Raising a lower bound with cutting planes, one fixed square at a time: one C–N σ bond and one N–H σ bond of allylamine with its C3–N bond stretched to 2.05 Å

Allylamine (C₃H₇N, SMILES C=CCN, with its heavy atoms numbered from the left), with its C3–N bond stretched from 1.46 to 2.05 Å. Bond lengths in Å: N–H10 1.01. We keep 4 electrons in 4 atom-centred combinations of RHF/6-31G* orbitals, and freeze the other 28. They are 1 = sp(N→H10), 2 = s(H10), 3 = sp(C3→N), 4 = sp(N→C3).

Let a_p and b_p remove an up and a down electron from orbital p, and E_pq = a_p†a_q + b_p†b_q. Then H = Σ h_pq E_pq + ½ Σ (pq|rs) (E_pq E_rs − δ_qr E_ps) is defined by these rounded integrals, with h_pq = h_qp and (pq|rs) = (qp|rs) = (rs|pq). Any others are set to zero. That can drop small repulsion integrals. With that and the rounding, this H is only a model of the active space. Energies are in millihartree.
h11 = −2189, h22 = −1535, h33 = −1250, h44 = −1958, h12 = −460, h13 = −25, h14 = −136, h23 = −23, h24 = −24, h34 = −160
(11|11) = 944, (11|22) = 527, (11|33) = 290, (11|44) = 686, (22|22) = 796, (22|33) = 221, (22|44) = 389, (33|33) = 656, (33|44) = 355, (44|44) = 739
(12|12) = 17, (14|14) = 66, (24|24) = 7, (34|34) = 10
(11|12) = 5, (11|13) = 6, (11|14) = 13, (11|23) = −3, (11|24) = 5, (11|34) = −21, (22|12) = 33, (22|13) = 5, (22|14) = 5, (22|23) = −8, (22|24) = −19, (22|34) = −2, (33|13) = −3, (33|14) = 19, (33|23) = −2, (33|24) = 13, (33|34) = −5, (44|12) = −15, (44|13) = 3, (44|14) = 28, (44|24) = 18, (44|34) = −8
(12|14) = 3, (12|24) = −3, (12|34) = 2, (13|14) = −5, (14|23) = 2, (14|34) = 4

E₀ is the lowest energy of this finite-basis H for N↑ = 2 up and N↓ = 2 down electrons. Write u_p = a_p†a_p and d_p = b_p†b_p for the occupations. ⟨H⟩ is linear in the moments, the expectation values of normal-ordered products, which make up the reduced density matrices (RDMs). As H is real, we can take the state to be real, so that a product and its adjoint have the same moment. We also average every state over exchanging up and down, so that ⟨d1⟩ = ⟨u1⟩ and so on. Minimizing ⟨H⟩ over all values of the moments that meet a chosen set of necessary conditions is a semidefinite program, and gives a lower bound (the variational 2-RDM method, or bootstrap).

The N-representability conditions that we impose are:
- Sum rules: ⟨(N↑ − 2)X⟩ = ⟨(N↓ − 2)X⟩ = 0, where X is 1, a_p†a_q or b_p†b_q.
- The square O†O has ⟨O†O⟩ ≥ 0 for every real combination O of the operators in a chosen basis, so that their moment matrix ⟨A†B⟩ is positive semidefinite. It has a block for each way of changing N↑ and N↓, up to exchanging them: a†a (with b†b and 1), a†b, aa, ba, a†a†, a†b†, a and a†. Complete blocks give the P (pair), Q (hole pair) and G (particle–hole) conditions.

For a cubic operator O, the three-body terms cancel in the anticommutator {O†, O} = O†O + OO†, which we take as its square. So ⟨{O†, O}⟩ ≥ 0 is one more condition on the same moments (Erdahl). Cubic operators in the basis get blocks of their own, with entries ⟨{A†, B}⟩. The blocks are a†aa (with b†ba) and b†aa, which if complete give the T2 condition, and aaa and baa, which give T1.

This H is small enough to diagonalize, so we do that first. To make a trial state, we take the main kets of the exact lowest state, and optimize and round their amplitudes. This trial state, which we don't normalize, gives an upper bound. In its kets, pq creates the singlet pair a_p†b_q† + a_q†b_p†, and pp creates a_p†b_p†.
ψ = 200|11 34⟩ + 188|12 34⟩ + 155|12 44⟩ + 150|11 44⟩ + 116|22 34⟩ + 115|11 33⟩ + 111|22 44⟩ + 92|12 33⟩ + 50|22 33⟩ − 14|11 23⟩ − 10|11 24⟩ − 10|23 44⟩ − 9|13 44⟩ + 8|14 23⟩ + 6|13 22⟩ − 5|33 44⟩ − 4|11 22⟩ + 4|14 22⟩
Its energy is U ≈ −5515.783, and its correlation energy, counted from the determinant of its most occupied natural orbitals, is 55. The orbitals hold 1.21, 0.79, 0.86 and 1.14 electrons. By the gap we mean U minus the lower bound, and by a gain or loss a rise or fall of the lower bound. We also use E₀ to judge our progress and decide when to stop.

We start with every linear and quadratic operator in the basis. The bound is then −5517.083.

Instead of enlarging the basis, we now add cutting planes: single conditions ⟨{O†, O}⟩ ≥ 0, in which O has up to 5 terms with fixed coefficients. The most violated cut on a few operators is the lowest eigenvector of their moment matrix at the minimizer. We also try 1 − θ times that matrix plus θ times the trial state's, which favours an O that nearly annihilates ψ. The eigenvectors are scaled and rounded to integers.

If the square averages to −v at the minimizer and to s in ψ, then moving the minimizer a fraction v/(v + s) of the way to ψ satisfies the cut. So its gain has the ceiling gap × v/(v + s). At each step we search the cubic operators for small sets that give a violated cut, and shortlist up to ten by cheap estimates that use ψ. We make their cuts for θ = 0, 0.5, 0.8 and 0.95, and discard any that the minimizer satisfies. We try the rest by solving again, and keep the best. Those that we show or work through are picked afterwards: the winner, and a random sample that favours cuts from the same set. Choices are made before rounding, and ties or very near ties are broken arbitrarily. Gains, losses and computed bounds follow from the rounded gaps, so a very small gain or loss shows as zero. Moments, matrix entries, weights and other diagnostics are each rounded from unrounded values, so they can disagree in the last digits, or show as zero when small. Numbers are computed in floating point unless they are called proved. Proved bounds are rounded outwards, and the windows between them come from the printed numbers, as do percentages. By the minimizer we mean the optimal moments, taken near their analytic centre if they aren't unique.

Steps 1 and 2, showing only what we keep:
step | gap | θ | O | ⟨{O†, O}⟩ | in ψ | ceiling | gain
1 | 1.300 | 0.8 | 27 b4†a4a3 + 14 b1†a3a1 + 10 b2†a3a2 − 3 b1†a4a2 + b4†a3a2 | −1.5 | 0.22 | 1.13 | 0.312
2 | 0.988 | 0.8 | 30 b3†a2a1 + 22 b3†a4a3 + 16 b1†a4a3 + 3 b3†a4a1 − 2 b2†a4a2 | −1.0 | 0.18 | 0.84 | 0.128

The dual solution is a certificate: it writes ⟨H⟩ as the bound plus nonnegative terms, such as weighted squares. A term's slack is its value in ψ, so the slacks add up to the gap and show where the bound, or ψ, falls short. In a tight certificate, an operator's square can therefore have a large weight only if the operator nearly annihilates ψ. A certificate's split into squares isn't unique, so squares that we quote in different places can come from different splits.

Step 3. The gap is 0.860. We try 18 cuts, and show 8.
Slack in each block or other part of the certificate, leaving out any that rounds to zero: a†a 0.50, a†b 0.07, aa 0.02, ba 0.04, a†a† 0.02, a†b† 0.09, cuts 0.12.
Terms with most slack, taking at most one from each block: the square of u3 + d3 + 0.33 a4†a3 − 1.49 + … with weight 360 has 0.20; the square of b4†a4a3 + 0.52 b1†a3a1 + 0.37 b2†a3a2 − 0.11 b1†a4a2 + … with weight 259 has 0.08; the square of a1†b1† + 0.69 a4†b4† + 0.49 a1†b2† + 0.49 a2†b1† + … with weight 101 has 0.05.
The minimizer has ⟨a1†b3†b4a2⟩ = 0.2359 (0.2343 in ψ; coefficient 8 in ⟨H⟩, counting every term with this moment) and ⟨a1†b3†b1a4⟩ = 0.0019 (0.0015 in ψ; coefficient −20 in ⟨H⟩). For A = b3†a4a2, B = b1†a2a1, C = b4†a3a2, D = b4†a4a1 and F = b3†a4a1,
⟨{A†, A}⟩ = ⟨u3⟩ + ⟨u2u4⟩ − ⟨u2d3⟩ − ⟨u3d4⟩ = 0.16250
⟨{A†, B}⟩ = ⟨a1†b3†b1a4⟩ = 0.00192, ⟨{B†, B}⟩ = ⟨u1⟩ + ⟨u1u2⟩ − ⟨u1d1⟩ − ⟨u1d2⟩ = 0.00052
⟨{A†, C}⟩ = −⟨a3†b3†b4a4⟩ = −0.14280, ⟨{B†, C}⟩ = ⟨a1†b3†b1a4⟩ = 0.00192, ⟨{C†, C}⟩ = ⟨u4⟩ + ⟨u2u3⟩ − ⟨u2d4⟩ − ⟨u3d4⟩ = 0.1582
⟨{A†, D}⟩ = −⟨a1†b3†b4a2⟩ = −0.23593, ⟨{B†, D}⟩ = −⟨a1†b4†b2a4⟩ = −0.00193, ⟨{C†, D}⟩ = ⟨a1†a4†a3a2⟩ = 0.20455, ⟨{D†, D}⟩ = ⟨u4⟩ + ⟨u1u4⟩ − ⟨u1d4⟩ − ⟨u4d4⟩ = 0.3461
⟨{A†, F}⟩ = ⟨u4a1†a2⟩ − ⟨d3a1†a2⟩ = 0.0707, ⟨{B†, F}⟩ = −⟨a1†b4†b2a3⟩ = 0.0055, ⟨{C†, F}⟩ = 0, ⟨{D†, F}⟩ = ⟨a3†a4⟩ − ⟨d1a3†a4⟩ − ⟨d4a3†a4⟩ = −0.1004, ⟨{F†, F}⟩ = ⟨u3⟩ + ⟨u1u4⟩ − ⟨u1d3⟩ − ⟨u3d4⟩ = 0.158
In ψ, these entries are 0.16163; 0.00147, 0.00073; −0.14289, 0.00147, 0.1604; −0.23433, −0.00176, 0.20615, 0.34594; 0.07049, 0.00462, 0, −0.10036, 0.1603.
θ | O | ⟨{O†, O}⟩ | in ψ | ceiling | gain
0 | 11A − 9B + 5C + 4D − 2F | −0.18 | 0.084 | 0.59 | 0.039
0.5 | 15B − 15A − 7C − 5D + 3F | −0.39 | 0.13 | 0.65 | 0.040
0.8 | 21B − 17A − 9C − 5D + 4F | −0.58 | 0.20 | 0.64 | 0.036
0.95 | 31B − 23A − 12C − 7D + 5F | −1.1 | 0.38 | 0.64 | 0.037
0.8 | 40 b4†a2a1 − 5 b1†a3a2 − 5 b2†a3a1 + 2 b2†a4a1 − 2 b3†a3a1 | −0.73 | 0.29 | 0.62 | 0.034
0.8 | 29 b4a4a2 − 15 b3a3a2 − 11 b3a4a1 − 7 b3a3a1 − 2 b2a4a2 | −0.75 | 0.36 | 0.58 | 0.025
0.5 | 15 b3a3a1 + 15 b1a4a3 − 7 b4a4a1 − 5 b4a3a2 + 3 b3a3a2 | −0.39 | 0.13 | 0.65 | 0.040
0.95 | 34 b4a4a3 − 3 b1a4a1 + 3 b2a4a2 + 2 b3a4a2 + b2a3a2 | −0.40 | 0.14 | 0.64 | 0.032
We keep the square of 15 b1†a2a1 − 15 b3†a4a2 − 7 b4†a3a2 − 5 b4†a4a1 + 3 b3†a4a1. To see why b3†a4a2 and b4†a4a1 go together, note that b3†a4a2|12 44⟩ = −b4†a4a1|11 34⟩. These kets have amplitudes 155 and 200 in ψ, so they cancel in b3†a4a2 + 0.78 b4†a4a1. Its square averages to 0.0065 in ψ, against 0.16 for b3†a4a2 alone.

Step 4. The gap is 0.820. We try 20 cuts, and show 8.
The minimizer has ⟨a2†b2†b3a3⟩ = −0.0053 (−0.0028 in ψ; coefficient 0 in ⟨H⟩) and ⟨u2d2⟩ = 0.1154 (0.1165 in ψ). For A = b2a2a1, B = b4a4a1, C = b3a3a1, D = b3a4a1 and F = b1a3a1,
⟨{A†, A}⟩ = 1 − ⟨u1⟩ − 2⟨u2⟩ + ⟨u1u2⟩ + ⟨u1d2⟩ + ⟨u2d2⟩ = 0.000413
⟨{A†, B}⟩ = ⟨a2†b2†b4a4⟩ = −0.003325, ⟨{B†, B}⟩ = 1 − ⟨u1⟩ − 2⟨u4⟩ + ⟨u1u4⟩ + ⟨u1d4⟩ + ⟨u4d4⟩ = 0.15838
⟨{A†, C}⟩ = ⟨a2†b2†b3a3⟩ = −0.00534, ⟨{B†, C}⟩ = ⟨a3†b3†b4a4⟩ = 0.14279, ⟨{C†, C}⟩ = 1 − ⟨u1⟩ − 2⟨u3⟩ + ⟨u1u3⟩ + ⟨u1d3⟩ + ⟨u3d3⟩ = 0.16234
⟨{A†, D}⟩ = ⟨a2†b2†b4a3⟩ = 0.00166, ⟨{B†, D}⟩ = −⟨a3†a4⟩ + ⟨d1a3†a4⟩ + ⟨d4a3†a4⟩ = 0.1003, ⟨{C†, D}⟩ = −⟨a3†a4⟩ + ⟨u1a3†a4⟩ + ⟨d3a3†a4⟩ = −0.00384, ⟨{D†, D}⟩ = 1 − ⟨u1⟩ − ⟨u3⟩ − ⟨u4⟩ + ⟨u1u4⟩ + ⟨u1d3⟩ + ⟨u3d4⟩ = 0.3457
⟨{A†, F}⟩ = ⟨a1†b3†b2a2⟩ = −0.00765, ⟨{B†, F}⟩ = ⟨a1†b3†b4a4⟩ = 0.0136, ⟨{C†, F}⟩ = −⟨a1†a3⟩ + ⟨d1a1†a3⟩ + ⟨d3a1†a3⟩ = 0.0051, ⟨{D†, F}⟩ = ⟨a1†b3†b4a3⟩ = −0.0003, ⟨{F†, F}⟩ = 1 − 2⟨u1⟩ − ⟨u3⟩ + ⟨u1u3⟩ + ⟨u1d1⟩ + ⟨u1d3⟩ = 0.221
In ψ, these entries are 0.000484; −0.00267, 0.1604; −0.00283, 0.14289, 0.16163; −0.0005, 0.1004, −0.0049, 0.346; −0.0069, 0.0133, 0.0066, −0.001, 0.221.
θ | O | ⟨{O†, O}⟩ | in ψ | ceiling | gain
0 | 33A − 16B + 15C + 5D + 2F | −0.92 | 0.57 | 0.51 | 0.010
0.5 | 37A − 14B + 13C + 4D + 2F | −1.0 | 0.53 | 0.54 | 0.011
0.8 | 40A − 10B + 9C + 3D + 2F | −0.66 | 0.46 | 0.48 | 0.009
0.95 | 40A + 7C − 7B + 2D + F | −0.52 | 0.39 | 0.47 | 0.009
0.5 | 30 b4†a2a1 − 5 b1†a3a2 − 5 b2†a3a1 + 2 b2†a4a1 − 2 b3†a3a1 | −0.52 | 0.21 | 0.58 | 0.032
0.5 | 23 b2†a4a3 − 5 b3†a4a1 − 5 b4†a3a1 − 2 b4†a3a2 − b1†a4a2 | −0.21 | 0.18 | 0.44 | 0.030
0.5 | 23 b2a2a1 − 5 b3a3a2 + 5 b4a4a2 − 2 b4a4a1 + b1a3a1 | −0.21 | 0.18 | 0.44 | 0.030
0.8 | 40 b4a4a3 − 5 b1a4a1 + 5 b2a4a2 + 2 b2a3a2 + 2 b3a4a2 | −0.70 | 0.29 | 0.58 | 0.029
We keep the square of 30 b4†a2a1 − 5 b1†a3a2 − 5 b2†a3a1 + 2 b2†a4a1 − 2 b3†a3a1. Note that b4†a2a1|11 23⟩ = −b3†a3a1|11 34⟩. These kets have amplitudes −14 and 200 in ψ, so they cancel in b4†a2a1 − 0.07 b3†a3a1. Its square averages to 0.00029 in ψ, against 0.0013 for b4†a2a1 alone.

Step 5. The gap is 0.788. We try 18 cuts, and show 7.
The minimizer has ⟨a1†b2†b3a4⟩ = 0.0074 (0.0044 in ψ; coefficient 8 in ⟨H⟩) and ⟨a2†b3†b2a3⟩ = −0.0087 (−0.0072 in ψ; coefficient 0 in ⟨H⟩). For A = b3†a4a3, B = b3†a2a1, C = b2†a4a2, D = b2†a3a1 and F = b4†a3a1,
⟨{A†, A}⟩ = ⟨u3⟩ + ⟨u3u4⟩ − ⟨u3d3⟩ − ⟨u3d4⟩ = 0.001406
⟨{A†, B}⟩ = ⟨a1†a2†a4a3⟩ = 0.00066, ⟨{B†, B}⟩ = ⟨u3⟩ + ⟨u1u2⟩ − ⟨u1d3⟩ − ⟨u2d3⟩ = 0.00055
⟨{A†, C}⟩ = −⟨a2†b3†b2a3⟩ = 0.00868, ⟨{B†, C}⟩ = ⟨a1†b2†b3a4⟩ = 0.0074, ⟨{C†, C}⟩ = ⟨u2⟩ + ⟨u2u4⟩ − ⟨u2d2⟩ − ⟨u2d4⟩ = 0.2733
⟨{A†, D}⟩ = ⟨a1†b3†b2a4⟩ = 0.00545, ⟨{B†, D}⟩ = −⟨a2†b2†b3a3⟩ = 0.00413, ⟨{C†, D}⟩ = ⟨a1†a3†a4a2⟩ = 0.2306, ⟨{D†, D}⟩ = ⟨u2⟩ + ⟨u1u3⟩ − ⟨u1d2⟩ − ⟨u2d3⟩ = 0.2203
⟨{A†, F}⟩ = ⟨a1†b3†b4a4⟩ = 0.01358, ⟨{B†, F}⟩ = −⟨a2†b4†b3a3⟩ = 0.0057, ⟨{C†, F}⟩ = 0, ⟨{D†, F}⟩ = ⟨a2†a4⟩ − ⟨d1a2†a4⟩ − ⟨d3a2†a4⟩ = 0.0093, ⟨{F†, F}⟩ = ⟨u4⟩ + ⟨u1u3⟩ − ⟨u1d4⟩ − ⟨u3d4⟩ = 0.163
In ψ, these entries are 0.001506; 0.00056, 0.00044; 0.00719, 0.0044, 0.2717; 0.00488, 0.00283, 0.2295, 0.220; 0.01334, 0.0042, 0, 0.0093, 0.1624.
θ | O | ⟨{O†, O}⟩ | in ψ | ceiling | gain
0 | 26A + 19B − 5C + 4D − 3F | −0.49 | 0.28 | 0.50 | 0.037
0.5 | 38A + 20B − 6C + 5D − 4F | −0.88 | 0.30 | 0.59 | 0.044
0.8 | 40A + 10B − 5C + 4D − 4F | −0.66 | 0.20 | 0.60 | 0.030
0.95 | 40A − 4C + 3D − 3F | −0.36 | 0.19 | 0.52 | 0.012
0 | 13 b2†a4a3 + 8 b3†a4a2 + 7 b2†a2a1 − 6 b3†a3a1 − b1†a4a2 | −0.22 | 0.050 | 0.64 | 0.050
0 | 13 b2a2a1 − 8 b3a3a1 + 7 b2a4a3 + 6 b3a4a2 + b1a3a1 | −0.22 | 0.050 | 0.64 | 0.050
0.5 | 33 b4a4a2 − 19 b3a3a2 − 11 b3a4a1 − 6 b3a4a2 − 2 b2a4a2 | −0.73 | 0.14 | 0.66 | 0.032
We keep the square of 13 b2†a4a3 + 8 b3†a4a2 + 7 b2†a2a1 − 6 b3†a3a1 − b1†a4a2. Note that b3†a4a2|12 44⟩ = b3†a3a1|11 34⟩. These kets have amplitudes 155 and 200 in ψ, so they cancel in b3†a4a2 − 0.78 b3†a3a1. Its square averages to 0.0045 in ψ, against 0.16 for b3†a4a2 alone.

Step 6. The gap is 0.738. We try 18 cuts, and show 7.
The minimizer has ⟨a1†a3†a4a2⟩ = 0.2309 (0.2295 in ψ; coefficient 0 in ⟨H⟩). For A = b1a3a1, B = b2a3a2, C = b2a3a1, D = b1a4a2 and F = b4a4a1,
⟨{A†, A}⟩ = 1 − 2⟨u1⟩ − ⟨u3⟩ + ⟨u1u3⟩ + ⟨u1d1⟩ + ⟨u1d3⟩ = 0.221174
⟨{A†, B}⟩ = ⟨a1†b1†b2a2⟩ = 0.190268, ⟨{B†, B}⟩ = 1 − 2⟨u2⟩ − ⟨u3⟩ + ⟨u2u3⟩ + ⟨u2d2⟩ + ⟨u2d3⟩ = 0.216451
⟨{A†, C}⟩ = −⟨a1†a2⟩ + ⟨d1a1†a2⟩ + ⟨d3a1†a2⟩ = 0.024398, ⟨{B†, C}⟩ = −⟨a1†a2⟩ + ⟨u3a1†a2⟩ + ⟨d2a1†a2⟩ = −0.09426, ⟨{C†, C}⟩ = 1 − ⟨u1⟩ − ⟨u2⟩ − ⟨u3⟩ + ⟨u1u3⟩ + ⟨u1d2⟩ + ⟨u2d3⟩ = 0.27307
⟨{A†, D}⟩ = ⟨a1†a3†a4a2⟩ = 0.23095, ⟨{B†, D}⟩ = ⟨a1†b4†b3a2⟩ = 0.20000, ⟨{C†, D}⟩ = 0, ⟨{D†, D}⟩ = 1 − ⟨u1⟩ − ⟨u2⟩ − ⟨u4⟩ + ⟨u1d2⟩ + ⟨u1d4⟩ + ⟨u2u4⟩ = 0.2722
⟨{A†, F}⟩ = ⟨a1†b3†b4a4⟩ = 0.01385, ⟨{B†, F}⟩ = 0, ⟨{C†, F}⟩ = ⟨a2†b3†b4a4⟩ = −0.00466, ⟨{D†, F}⟩ = ⟨a1†b2†b1a4⟩ = 0.00973, ⟨{F†, F}⟩ = 1 − ⟨u1⟩ − 2⟨u4⟩ + ⟨u1u4⟩ + ⟨u1d4⟩ + ⟨u4d4⟩ = 0.1582
In ψ, these entries are 0.22079; 0.19156, 0.21877; 0.02365, −0.09404, 0.2717; 0.22945, 0.20153, 0, 0.2709; 0.01334, 0, −0.0047, 0.0092, 0.160.
θ | O | ⟨{O†, O}⟩ | in ψ | ceiling | gain
0 | 33A − 26B − 12C − 9D − 3F | −0.80 | 0.25 | 0.56 | 0.007
0.5 | 35A − 28B − 13C − 9D − 3F | −0.94 | 0.19 | 0.61 | 0.008
0.8 | 35A − 29B − 13C − 8D − 3F | −0.89 | 0.15 | 0.63 | 0.008
0.95 | 38A − 31B − 14C − 9D − 3F | −1.1 | 0.16 | 0.64 | 0.008
0.5 | 35 b1†a4a2 + 28 b2†a4a1 − 13 b2†a4a2 − 9 b1†a3a1 + 3 b4†a3a2 | −0.94 | 0.19 | 0.61 | 0.008
0 | 40 b4†a4a3 − 9 b1†a3a2 − 9 b2†a3a1 + 3 b2†a4a1 + 2 b4†a3a2 | −0.49 | 0.39 | 0.41 | 0.007
0.8 | 37 b4†a3a1 + 19 b3†a4a1 − 14 b4†a4a2 − 6 b3†a3a1 − 2 b2†a3a1 | −1.1 | 0.27 | 0.59 | 0.032
We keep the square of 37 b4†a3a1 + 19 b3†a4a1 − 14 b4†a4a2 − 6 b3†a3a1 − 2 b2†a3a1. Note that (b4†a3a1)†|12 44⟩ = (b4†a4a2)†|11 34⟩. These kets have amplitudes 155 and 200 in ψ, so they cancel in the adjoint of b4†a3a1 − 0.78 b4†a4a2. Its square averages to 0.0048 in ψ, against 0.16 for b4†a3a1 alone.

Step 7. The gap is 0.706. We try 20 cuts, and show 7.
The minimizer has ⟨a1†b1†b4a4⟩ = −0.0035 (−0.0021 in ψ; coefficient 132 in ⟨H⟩) and ⟨a1†b2†b3a3⟩ = −0.0026 (−0.0011 in ψ; coefficient 0 in ⟨H⟩). For A = b1†a4a3, B = b3†a4a1, C = b4†a3a1, D = b3†a4a2 and F = b1†a3a2,
⟨{A†, A}⟩ = ⟨u1⟩ − ⟨u1d3⟩ − ⟨u1d4⟩ + ⟨u3u4⟩ = 0.00143
⟨{A†, B}⟩ = −⟨a1†b1†b3a3⟩ = 0.00353, ⟨{B†, B}⟩ = ⟨u3⟩ + ⟨u1u4⟩ − ⟨u1d3⟩ − ⟨u3d4⟩ = 0.1585
⟨{A†, C}⟩ = ⟨a1†b1†b4a4⟩ = −0.00345, ⟨{B†, C}⟩ = −⟨a3†b3†b4a4⟩ = −0.1426, ⟨{C†, C}⟩ = ⟨u4⟩ + ⟨u1u3⟩ − ⟨u1d4⟩ − ⟨u3d4⟩ = 0.1632
⟨{A†, D}⟩ = −⟨a1†b2†b3a3⟩ = 0.00260, ⟨{B†, D}⟩ = ⟨u4a1†a2⟩ − ⟨d3a1†a2⟩ = 0.0695, ⟨{C†, D}⟩ = 0, ⟨{D†, D}⟩ = ⟨u3⟩ + ⟨u2u4⟩ − ⟨u2d3⟩ − ⟨u3d4⟩ = 0.1622
⟨{A†, F}⟩ = ⟨d1a2†a4⟩ − ⟨u3a2†a4⟩ = −0.01643, ⟨{B†, F}⟩ = 0, ⟨{C†, F}⟩ = −⟨a1†b1†b4a2⟩ = −0.0147, ⟨{D†, F}⟩ = −⟨a1†b4†b3a3⟩ = −0.0025, ⟨{F†, F}⟩ = ⟨u1⟩ − ⟨u1d2⟩ − ⟨u1d3⟩ + ⟨u2u3⟩ = 0.2165
In ψ, these entries are 0.001217; 0.002645, 0.16035; −0.002058, −0.142893, 0.162414; 0.001133, 0.070486, 0, 0.16163; −0.01509, 0, −0.01318, −0.00312, 0.2187.
θ | O | ⟨{O†, O}⟩ | in ψ | ceiling | gain
0 | 40A + 14B + 13C − 6D + 4F | −0.89 | 0.52 | 0.45 | 0.022
0.5 | 24A + 6B + 6C − 3D + 2F | −0.29 | 0.10 | 0.52 | 0.029
0.8 | 12A + 2B + 2C + F − D | −0.054 | 0.014 | 0.56 | 0.035
0.95 | 13A + 2B + 2C + F − D | −0.056 | 0.014 | 0.56 | 0.032
0.95 | 39 b3†a2a1 − 9 b1†a3a2 − 9 b2†a3a1 − 4 b1†a3a1 − b4†a4a2 | −0.54 | 0.27 | 0.47 | 0.022
0.8 | 12 b1a2a1 + 2 b3a3a2 − 2 b4a4a2 + b3a3a1 + b1a4a1 | −0.054 | 0.014 | 0.56 | 0.035
0.8 | 40 b3a4a3 − 11 b1a4a1 + 11 b2a4a2 + 5 b1a4a2 + b4a3a1 | −0.67 | 0.32 | 0.48 | 0.022
We keep the square of 12 b1†a4a3 + 2 b3†a4a1 + 2 b4†a3a1 + b1†a3a2 − b3†a4a2. Note that (b1†a4a3)†|11 23⟩ = (b1†a3a2)†|11 34⟩. These kets have amplitudes −14 and 200 in ψ, so they cancel in the adjoint of b1†a4a3 + 0.07 b1†a3a2. Its square averages to 0.00018 in ψ, against 0.0012 for b1†a4a3 alone.

Step 8. The gap is 0.671. We try 18 cuts, and show 6.
The minimizer has ⟨a1†a4†a3a2⟩ = 0.2045 (0.2062 in ψ; coefficient 8 in ⟨H⟩). For A = b3a3a1, B = b4a4a1, C = b4a3a2 and D = b3a4a1,
⟨{A†, A}⟩ = 1 − ⟨u1⟩ − 2⟨u3⟩ + ⟨u1u3⟩ + ⟨u1d3⟩ + ⟨u3d3⟩ = 0.161742
⟨{A†, B}⟩ = ⟨a3†b3†b4a4⟩ = 0.142495, ⟨{B†, B}⟩ = 1 − ⟨u1⟩ − 2⟨u4⟩ + ⟨u1u4⟩ + ⟨u1d4⟩ + ⟨u4d4⟩ = 0.15847
⟨{A†, C}⟩ = ⟨a1†b3†b4a2⟩ = 0.23488, ⟨{B†, C}⟩ = ⟨a1†a4†a3a2⟩ = 0.20450, ⟨{C†, C}⟩ = 1 − ⟨u2⟩ − ⟨u3⟩ − ⟨u4⟩ + ⟨u2u3⟩ + ⟨u2d4⟩ + ⟨u3d4⟩ = 0.34614
⟨{A†, D}⟩ = −⟨a3†a4⟩ + ⟨u1a3†a4⟩ + ⟨d3a3†a4⟩ = −0.00383, ⟨{B†, D}⟩ = −⟨a3†a4⟩ + ⟨d1a3†a4⟩ + ⟨d4a3†a4⟩ = 0.10022, ⟨{C†, D}⟩ = 0, ⟨{D†, D}⟩ = 1 − ⟨u1⟩ − ⟨u3⟩ − ⟨u4⟩ + ⟨u1u4⟩ + ⟨u1d3⟩ + ⟨u3d4⟩ = 0.3461
In ψ, these entries are 0.161634; 0.14289, 0.16039; 0.23433, 0.20615, 0.34594; −0.00486, 0.10036, 0, 0.3460.
θ | O | ⟨{O†, O}⟩ | in ψ | ceiling | gain
0 | 19A − 10B − 7C + 3D | −0.13 | 0.11 | 0.36 | 0.019
0.5 | 23A − 13B − 8C + 4D | −0.21 | 0.15 | 0.39 | 0.022
0.8 | 29A − 16B − 10C + 5D | −0.31 | 0.23 | 0.39 | 0.021
0.5 | 40 b4†a3a1 + 22 b3†a4a1 + 14 b3†a3a2 + 7 b4†a4a1 − 3 b2†a3a1 | −0.89 | 0.20 | 0.55 | 0.033
0 | 19 b3†a4a2 + 10 b4†a3a2 + 7 b4†a4a1 − 3 b3†a3a2 | −0.13 | 0.11 | 0.36 | 0.019
0 | 10 b3a3a1 + 7 b4a2a1 − 6 b4a4a1 − 3 b4a3a2 + 2 b3a4a1 | −0.10 | 0.006 | 0.63 | 0.024
We keep the square of 40 b4†a3a1 + 22 b3†a4a1 + 14 b3†a3a2 + 7 b4†a4a1 − 3 b2†a3a1.

Step 9. The gap is 0.638. We try 22 cuts, and show 7.
For A = b1a4a3, B = b3a2a1 and C = b4a3a1,
⟨{A†, A}⟩ = 1 − ⟨u1⟩ − ⟨u3⟩ − ⟨u4⟩ + ⟨u1d3⟩ + ⟨u1d4⟩ + ⟨u3u4⟩ = 0.000608
⟨{A†, B}⟩ = 0, ⟨{B†, B}⟩ = 1 − ⟨u1⟩ − ⟨u2⟩ − ⟨u3⟩ + ⟨u1u2⟩ + ⟨u1d3⟩ + ⟨u2d3⟩ = 0.001652
⟨{A†, C}⟩ = −⟨a1†b4†b1a4⟩ = 0.00909, ⟨{B†, C}⟩ = ⟨a2†b3†b4a3⟩ = −0.01963, ⟨{C†, C}⟩ = 1 − ⟨u1⟩ − ⟨u3⟩ − ⟨u4⟩ + ⟨u1u3⟩ + ⟨u1d4⟩ + ⟨u3d4⟩ = 0.3301
In ψ, these entries are 0.000727; 0, 0.001506; 0.00797, −0.01854, 0.329.
θ | O | ⟨{O†, O}⟩ | in ψ | ceiling | gain
0 | 12A − 11B − C | −0.032 | 0.017 | 0.42 | 0.013
0.5 | 12B − 12A + C | −0.034 | 0.014 | 0.45 | 0.012
0.95 | 13B − 12A + C | −0.032 | 0.015 | 0.43 | 0.009
0.8 | 15 b2†a4a3 + 10 b4†a4a3 + 9 b4†a2a1 − 4 b3†a4a3 − b3†a3a1 | −0.092 | 0.019 | 0.53 | 0.018
0.8 | 25 b4†a4a3 + 24 b2†a4a3 − 10 b3†a4a3 − b3†a3a1 | −0.23 | 0.092 | 0.46 | 0.010
0.95 | 14 b2a2a1 + 11 b4a4a3 + 8 b4a2a1 − 4 b3a2a1 + b3a4a2 | −0.075 | 0.014 | 0.54 | 0.017
0 | 13 b2a2a1 + 13 b4a4a3 + b3a4a2 | −0.024 | 0.029 | 0.289 | 0.008
We keep the square of 15 b2†a4a3 + 10 b4†a4a3 + 9 b4†a2a1 − 4 b3†a4a3 − b3†a3a1.

Step 10. The gap is 0.620. We try 23 cuts, and show 8.
Terms with most slack: the square of u2 + d2 + 0.82 u3 − 2.03 + … with weight 399 has 0.12; the square of b4†a4a3 + 0.52 b1†a3a1 + 0.37 b2†a3a2 − 0.11 b1†a4a2 + … with weight 206 has 0.06.
The minimizer has ⟨a1†b3†b4a4⟩ = 0.0143 (0.0133 in ψ; coefficient 16 in ⟨H⟩). For A = b4†a2a1, B = b3†a4a2, C = b3†a3a1, D = b1†a3a2 and F = b2†a3a1,
⟨{A†, A}⟩ = ⟨u4⟩ + ⟨u1u2⟩ − ⟨u1d4⟩ − ⟨u2d4⟩ = 0.001499
⟨{A†, B}⟩ = ⟨a1†b3†b4a4⟩ = 0.014291, ⟨{B†, B}⟩ = ⟨u3⟩ + ⟨u2u4⟩ − ⟨u2d3⟩ − ⟨u3d4⟩ = 0.16175
⟨{A†, C}⟩ = −⟨a2†b3†b4a3⟩ = 0.01947, ⟨{B†, C}⟩ = ⟨a1†a3†a4a2⟩ = 0.23007, ⟨{C†, C}⟩ = ⟨u3⟩ + ⟨u1u3⟩ − ⟨u1d3⟩ − ⟨u3d3⟩ = 0.3314
⟨{A†, D}⟩ = ⟨a1†b1†b4a3⟩ = 0.00290, ⟨{B†, D}⟩ = −⟨a1†b4†b3a3⟩ = −0.0025, ⟨{C†, D}⟩ = −⟨a1†b1†b3a2⟩ = −0.0005, ⟨{D†, D}⟩ = ⟨u1⟩ − ⟨u1d2⟩ − ⟨u1d3⟩ + ⟨u2u3⟩ = 0.217
⟨{A†, F}⟩ = −⟨a2†b2†b4a3⟩ = −0.00006, ⟨{B†, F}⟩ = 0, ⟨{C†, F}⟩ = ⟨a2†a3⟩ − ⟨d1a2†a3⟩ − ⟨d3a2†a3⟩ = 0, ⟨{D†, F}⟩ = −⟨a1†b1†b2a2⟩ = −0.1901, ⟨{F†, F}⟩ = ⟨u2⟩ + ⟨u1u3⟩ − ⟨u1d2⟩ − ⟨u2d3⟩ = 0.220
In ψ, these entries are 0.001264; 0.013340, 0.16163; 0.01854, 0.22945, 0.3301; 0.00121, −0.0031, −0.0010, 0.219; 0.00051, 0, −0.0006, −0.1916, 0.220.
θ | O | ⟨{O†, O}⟩ | in ψ | ceiling | gain
0 | 40A − 16B + 9C − 3D − 2F | −0.23 | 0.29 | 0.274 | 0.003
0.5 | 40A − 14B + 7C − 2D − 2F | −0.21 | 0.17 | 0.34 | 0.003
0.8 | 20A − 6B + 3C − D − F | −0.055 | 0.018 | 0.47 | 0.005
0.95 | 40A − 11B + 5C − 2D − 2F | −0.17 | 0.11 | 0.38 | 0.003
0.95 | 40 b3†a4a3 − 13 b1†a3a2 − 13 b2†a3a1 − 6 b1†a3a1 − 4 b4†a3a1 | −0.31 | 0.10 | 0.47 | 0.004
0.95 | 40 b4†a2a1 − 11 b3†a4a2 + 5 b3†a3a1 + b1†a3a1 | −0.13 | 0.12 | 0.32 | 0.002
0.95 | 25 b4†a4a3 + 9 b1†a4a2 + 9 b2†a4a1 + 4 b1†a4a1 + b4†a4a1 | −0.12 | 0.12 | 0.31 | 0.004
0 | 40 b4a4a3 + 16 b3a3a1 − 9 b3a4a2 − 3 b1a4a1 + 2 b2a4a2 | −0.23 | 0.29 | 0.274 | 0.003
We keep the square of 20 b4†a2a1 − 6 b3†a4a2 + 3 b3†a3a1 − b1†a3a2 − b2†a3a1.

Step 11. The gap is 0.615. We try 18 cuts, and show 7.
The minimizer has ⟨a1†b3†b2a4⟩ = 0.0058 (0.0049 in ψ; coefficient 8 in ⟨H⟩). For A = b1†a2a1, B = b3†a4a1, C = b4†a3a1, D = b4†a4a1 and F = b2†a4a2,
⟨{A†, A}⟩ = ⟨u1⟩ + ⟨u1u2⟩ − ⟨u1d1⟩ − ⟨u1d2⟩ = 0.00069
⟨{A†, B}⟩ = −⟨a1†b4†b2a3⟩ = 0.00524, ⟨{B†, B}⟩ = ⟨u3⟩ + ⟨u1u4⟩ − ⟨u1d3⟩ − ⟨u3d4⟩ = 0.15845
⟨{A†, C}⟩ = −⟨a1†b3†b2a4⟩ = −0.00583, ⟨{B†, C}⟩ = −⟨a3†b3†b4a4⟩ = −0.14275, ⟨{C†, C}⟩ = ⟨u4⟩ + ⟨u1u3⟩ − ⟨u1d4⟩ − ⟨u3d4⟩ = 0.1628
⟨{A†, D}⟩ = −⟨a1†b4†b2a4⟩ = −0.00216, ⟨{B†, D}⟩ = ⟨a3†a4⟩ − ⟨d1a3†a4⟩ − ⟨d4a3†a4⟩ = −0.0998, ⟨{C†, D}⟩ = ⟨u1a3†a4⟩ − ⟨d4a3†a4⟩ = −0.0028, ⟨{D†, D}⟩ = ⟨u4⟩ + ⟨u1u4⟩ − ⟨u1d4⟩ − ⟨u4d4⟩ = 0.346
⟨{A†, F}⟩ = ⟨a1†b2†b1a4⟩ = 0.0097, ⟨{B†, F}⟩ = −⟨a1†b2†b3a2⟩ = 0.0144, ⟨{C†, F}⟩ = 0, ⟨{D†, F}⟩ = −⟨a1†b2†b4a2⟩ = 0.006, ⟨{F†, F}⟩ = ⟨u2⟩ + ⟨u2u4⟩ − ⟨u2d2⟩ − ⟨u2d4⟩ = 0.273
In ψ, these entries are 0.000727; 0.004622, 0.16035; −0.004878, −0.142893, 0.16241; −0.00176, −0.10036, −0.0044, 0.3459; 0.00924, 0.01291, 0, 0.0064, 0.2717.
θ | O | ⟨{O†, O}⟩ | in ψ | ceiling | gain
0 | 33A + 13B + 13C + 4D − 2F | −0.45 | 0.089 | 0.51 | 0.022
0.5 | 40A + 15B + 14C + 5D − 2F | −0.55 | 0.12 | 0.50 | 0.018
0.8 | 40A + 13B + 13C + 4D − 2F | −0.60 | 0.056 | 0.56 | 0.026
0.5 | 27 b3†a4a2 + 14 b4†a3a2 − 12 b1†a2a1 − 10 b3†a3a1 − 4 b3†a3a2 | −0.34 | 0.11 | 0.46 | 0.018
0.5 | 37 b3†a4a2 + 19 b4†a3a2 − 14 b3†a3a1 − 6 b3†a3a2 | −0.28 | 0.20 | 0.36 | 0.017
0 | 33 b1a4a3 + 13 b3a3a2 − 13 b4a4a2 + 4 b4a3a2 + 2 b2a3a1 | −0.45 | 0.089 | 0.51 | 0.022
0.95 | 37 b3a3a1 − 19 b4a4a1 − 14 b3a4a2 + 6 b3a4a1 | −0.28 | 0.20 | 0.36 | 0.017
We keep the square of 40 b1†a2a1 + 13 b3†a4a1 + 13 b4†a3a1 + 4 b4†a4a1 − 2 b2†a4a2.

Step 12. The gap is 0.589. We try 20 cuts, and show 7.
The minimizer has ⟨a1†a3⟩ = 0.0020 (0.0032 in ψ; coefficient −100 in ⟨H⟩) and ⟨a1†b4†b3a4⟩ = 0.0082 (0.0063 in ψ; coefficient 16 in ⟨H⟩). For A = b1a4a3, B = b3a4a3, C = b4a4a2 and D = b4a3a1,
⟨{A†, A}⟩ = 1 − ⟨u1⟩ − ⟨u3⟩ − ⟨u4⟩ + ⟨u1d3⟩ + ⟨u1d4⟩ + ⟨u3u4⟩ = 0.00074
⟨{A†, B}⟩ = −⟨a1†a3⟩ + ⟨d3a1†a3⟩ + ⟨d4a1†a3⟩ = 0.00007, ⟨{B†, B}⟩ = 1 − 2⟨u3⟩ − ⟨u4⟩ + ⟨u3u4⟩ + ⟨u3d3⟩ + ⟨u3d4⟩ = 0.00047
⟨{A†, C}⟩ = ⟨a1†b3†b2a4⟩ = 0.00552, ⟨{B†, C}⟩ = ⟨a2†b4†b3a3⟩ = −0.00529, ⟨{C†, C}⟩ = 1 − ⟨u2⟩ − 2⟨u4⟩ + ⟨u2u4⟩ + ⟨u2d4⟩ + ⟨u4d4⟩ = 0.16287
⟨{A†, D}⟩ = −⟨a1†b4†b1a4⟩ = 0.00931, ⟨{B†, D}⟩ = −⟨a1†b4†b3a4⟩ = −0.00822, ⟨{C†, D}⟩ = ⟨a1†a3†a4a2⟩ = 0.23016, ⟨{D†, D}⟩ = 1 − ⟨u1⟩ − ⟨u3⟩ − ⟨u4⟩ + ⟨u1u3⟩ + ⟨u1d4⟩ + ⟨u3d4⟩ = 0.3303
In ψ, these entries are 0.000727; −0.00003, 0.00044; 0.00488, −0.004227, 0.16241; 0.007974, −0.006304, 0.22945, 0.3293.
θ | O | ⟨{O†, O}⟩ | in ψ | ceiling | gain
0 | 10A − 10B + 5C − 4D | −0.064 | 0.042 | 0.36 | 0.018
0.5 | 11A − 11B + 5C − 4D | −0.074 | 0.045 | 0.37 | 0.018
0.8 | 12A − 12B + 5C − 4D | −0.081 | 0.050 | 0.36 | 0.018
0.95 | 13B − 12A − 5C + 4D | −0.084 | 0.053 | 0.36 | 0.017
0.95 | 26 b3†a2a1 − 18 b1†a2a1 + 9 b4†a3a1 − 6 b4†a4a2 + 2 b3†a4a1 | −0.36 | 0.058 | 0.51 | 0.036
0.5 | 11 b1†a2a1 − 11 b3†a2a1 − 5 b4†a3a1 + 4 b4†a4a2 | −0.074 | 0.045 | 0.37 | 0.018
0.95 | 40 b2†a4a3 − 7 b3†a4a2 − 7 b4†a3a2 − 2 b1†a3a1 + 2 b3†a3a2 | −0.33 | 0.16 | 0.40 | 0.016
We keep the square of 26 b3†a2a1 − 18 b1†a2a1 + 9 b4†a3a1 − 6 b4†a4a2 + 2 b3†a4a1.

Step 13. The gap is 0.553. We try 17 cuts, and show 4.
Slack by part: a†a 0.26, a†b 0.03, aa 0.01, ba 0.04, a†a† 0.01, a†b† 0.03, cuts 0.17.
The minimizer has ⟨u1d3⟩ = 0.2725 (0.2712 in ψ). For A = b1†a3a1, B = b2†a3a2 and C = b4†a4a3,
⟨{A†, A}⟩ = ⟨u1⟩ + ⟨u1u3⟩ − ⟨u1d1⟩ − ⟨u1d3⟩ = 0.27189
⟨{A†, B}⟩ = −⟨a1†b2†b1a2⟩ = −0.27975, ⟨{B†, B}⟩ = ⟨u2⟩ + ⟨u2u3⟩ − ⟨u2d2⟩ − ⟨u2d3⟩ = 0.28801
⟨{A†, C}⟩ = ⟨a1†b4†b1a4⟩ = −0.00806, ⟨{B†, C}⟩ = ⟨a2†b4†b2a4⟩ = 0.00870, ⟨{C†, C}⟩ = ⟨u4⟩ + ⟨u3u4⟩ − ⟨u3d4⟩ − ⟨u4d4⟩ = 0.000575
In ψ, these entries are 0.27093; −0.278905, 0.28756; −0.00797, 0.00865, 0.00068.
θ | O | ⟨{O†, O}⟩ | in ψ | ceiling | gain
0 | A + B − C | −0.00031 | 0 | 0.55 | 0.008
0.95 | 30 b1†a2a1 − 28 b3†a4a2 − 15 b4†a3a2 − 10 b4†a4a1 − 6 b4†a3a1 | −0.45 | 0.32 | 0.32 | 0.006
0.5 | 40 b4†a4a3 − 35 b2†a4a3 + 6 b1†a3a1 − 4 b1†a4a2 − b4†a4a2 | −0.63 | 0.13 | 0.46 | 0.041
0.95 | 40 b4†a4a3 + 3 b1†a3a1 − 3 b1†a4a2 − 3 b4†a3a1 − 2 b3†a4a1 | −0.12 | 0.21 | 0.201 | 0.004
We keep the square of 40 b4†a4a3 − 35 b2†a4a3 + 6 b1†a3a1 − 4 b1†a4a2 − b4†a4a2.

Steps 14 and 15, showing only what we keep:
step | gap | θ | O | ⟨{O†, O}⟩ | in ψ | ceiling | gain
14 | 0.512 | 0.5 | 23 b3†a4a2 − 13 b3†a3a1 + 11 b4†a3a1 + 9 b4†a3a2 + 8 b3†a4a1 | −0.17 | 0.20 | 0.235 | 0.025
15 | 0.487 | 0.5 | 31 b2†a3a1 + 25 b1†a3a2 + 15 b3†a2a1 − 11 b2†a3a2 − 8 b2†a4a2 | −0.27 | 0.37 | 0.205 | 0.005

With 15 cuts, the bound is −5516.265 and the gap is 0.482. We stop here, because our limited search finds no candidate that gains much, though a wider one might. These are the cuts' weights in the final certificate, and what each is now worth:
step | gain when added | weight now | loss if removed now
1 | 0.312 | 0.073 | 0.007
2 | 0.128 | 0 | 0.000
3 | 0.040 | 0 | 0.000
4 | 0.032 | 0 | 0.000
5 | 0.050 | 0 | 0.000
6 | 0.032 | 0 | 0.000
7 | 0.035 | 1.4 | 0.030
8 | 0.033 | 0.12 | 0.078
9 | 0.018 | 1.2 | 0.090
10 | 0.005 | 0.43 | 0.020
11 | 0.026 | 0.090 | 0.018
12 | 0.036 | 0.19 | 0.031
13 | 0.041 | 0.16 | 0.063
14 | 0.025 | 0.23 | 0.027
15 | 0.005 | 0.032 | 0.005
Putting the cuts' terms into the basis instead (23 more operators), so that the solver can choose the coefficients, leaves a gap of 0.106.

Completing every cubic block would leave a gap of 0.022.

The sum-of-squares certificate for the conditions that we chose, rounded to rational numbers and verified in exact arithmetic, proves E₀ ≥ −5516.266.

With the trial state, we have proved −5516.266 ≤ E₀ ≤ −5515.783, a window of 0.483, or 0.88% of ψ's correlation energy. Our earlier diagonalization gave E₀ ≈ −5515.805, so the lower bound is off by 0.461 and the upper by 0.022.